Quenched free energy of a disordered three-state Potts ladder

Each site of an infinite two-leg ladder has one of three colours. A step adds a rung, with weight u if its colours agree or v if not, times x for each leg along which the colour repeats. Steps are independently of type A with (u, v) = (1, 3), B with (u, v) = (3, 1) or C with (u, v) = (1, 1), equally likely, and x = 3 throughout. Bound γ = lim ⟨ln Z⟩/N = −βf per step.

Bounds are rounded outwards (lower ones down, upper ones up), as are the least and greatest ratios below. Gaps come from the printed numbers.

The state is the last rung, alike or unlike. From the old state (row) to the new (column), the transfer matrices are A = [11 42; 7 54], B = [33 14; 21 18] and C = [11 14; 7 18].

By Jensen, averaging Z itself bounds γ from above: (1/3)A + (1/3)B + (1/3)C = [55 70; 35 90]/3 has the characteristic polynomial 9λ² − 435λ + 2500 and top eigenvalue 125/3, so γ ≤ 3.7298. Multiplying each type's matrix by some c > 0 only adds ⟨ln c⟩ to γ, but can improve this annealed bound (Morita). Annealing shifts the types' frequencies to 0.467, 0.333 and 0.200, and c = (3, 4, 7) counters that. It gives [242 280; 154 360]/3, with eigenvalue (301 + √46601)/3 ≈ 172.2909, and subtracting (1/3) ln 3 + (1/3) ln 4 + (1/3) ln 7 leaves γ ≤ 3.6723. Such weights on runs of 2 and 3 steps give 3.6717854 and 3.6717787. From below, ln Z is convex in the entries' logarithms, so each entry may be replaced by its geometric mean: [15.8647 20.1915; 10.0957 25.9605] has eigenvalue 36.0562, and γ ≥ 3.5850.

End the product of matrices with the column e = (1, 1), which doesn't change γ. A step M after the k steps W multiplies Z by a weighted mean of the ratios of WMe's components to We's, whatever came earlier. So the mean logarithms of the least and greatest ratio bound γ.
k = 0: Ae = (53, 61): 53 to 61; Be = (47, 39): 39 to 47; Ce = (25, 25): 25. So (1/3) ln 53 + (1/3) ln 39 + (1/3) ln 25 ≤ γ ≤ (1/3) ln 61 + (1/3) ln 47 + (1/3) ln 25, or 3.617 ≤ γ ≤ 3.727.
k = 1: AAe = (3145, 3665): 3145/53 to 3665/61; ABe = (2155, 2435): 2435/61 to 2155/53; ACe = (1325, 1525): 25; BAe = (2603, 2211): 2603/47 to 737/13; BBe = (2097, 1689): 563/13 to 2097/47; BCe = (1175, 975): 25; CAe = (1437, 1469): 1437/25 to 1469/25; CBe = (1063, 1031): 1031/25 to 1063/25; CCe = (625, 625): 25. So 3.664 ≤ γ ≤ 3.680.
k = 2: AAAe = (188525, 219925): 59.944 to 60.007; AABe = (125975, 146575): 39.993 to 40.056; AACe = (78625, 91625): 25; ABAe = (121495, 137615): 56.378 to 56.516; ABBe = (94005, 105885): 43.484 to 43.622; ABCe = (53875, 60875): 25; ACAe = (77505, 89385): 58.494 to 58.614; ACBe = (54995, 63115): 41.386 to 41.506; ACCe = (33125, 38125): 25; BAAe = (155095, 132015): 59.583 to 59.709; BABe = (105205, 89085): 40.291 to 40.417; BACe = (65075, 55275): 25; BBAe = (116853, 94461): 55.723 to 55.928; BBBe = (92847, 74439): 44.072 to 44.277; BBCe = (52425, 42225): 25; BCAe = (67987, 56619): 57.861 to 58.071; BCBe = (49513, 40881): 41.929 to 42.139; BCCe = (29375, 24375): 25; CAAe = (85905, 87985): 59.780 to 59.895; CABe = (57795, 58915): 40.105 to 40.220; CACe = (35925, 36725): 25; CBAe = (59587, 58019): 56.055 to 56.275; CBBe = (46713, 45081): 43.725 to 43.945; CBCe = (26575, 25775): 25; CCAe = (36373, 36501): 58.196 to 58.402; CCBe = (26127, 25999): 41.598 to 41.804; CCCe = (15625, 15625): 25. The unrounded ratios give 3.6707 ≤ γ ≤ 3.6729.

Gaps are relative to the plain annealed bound's excess over the last row's midpoint, 0.0580.
k | sequences | γ ≥ | γ ≤ | gap | time
2 | 27 | 3.6707 | 3.6729 | 3.8% | <0.01 s
3 | 81 | 3.67163 | 3.67194 | 0.53% | <0.01 s
4 | 243 | 3.671758 | 3.671800 | 0.072% | <0.01 s
5 | 729 | 3.6717757 | 3.6717816 | 0.010% | <0.01 s
6 | 2,187 | 3.67177814 | 3.67177895 | 0.0014% | 0.01 s

The periodic chain ABC = [20065 33810; 22505 38370] grows at 3.6577 per step, below γ. Long pure stretches, with eigenvalues 60, (51 + √1401)/2 and 25, give 3.7008, above γ.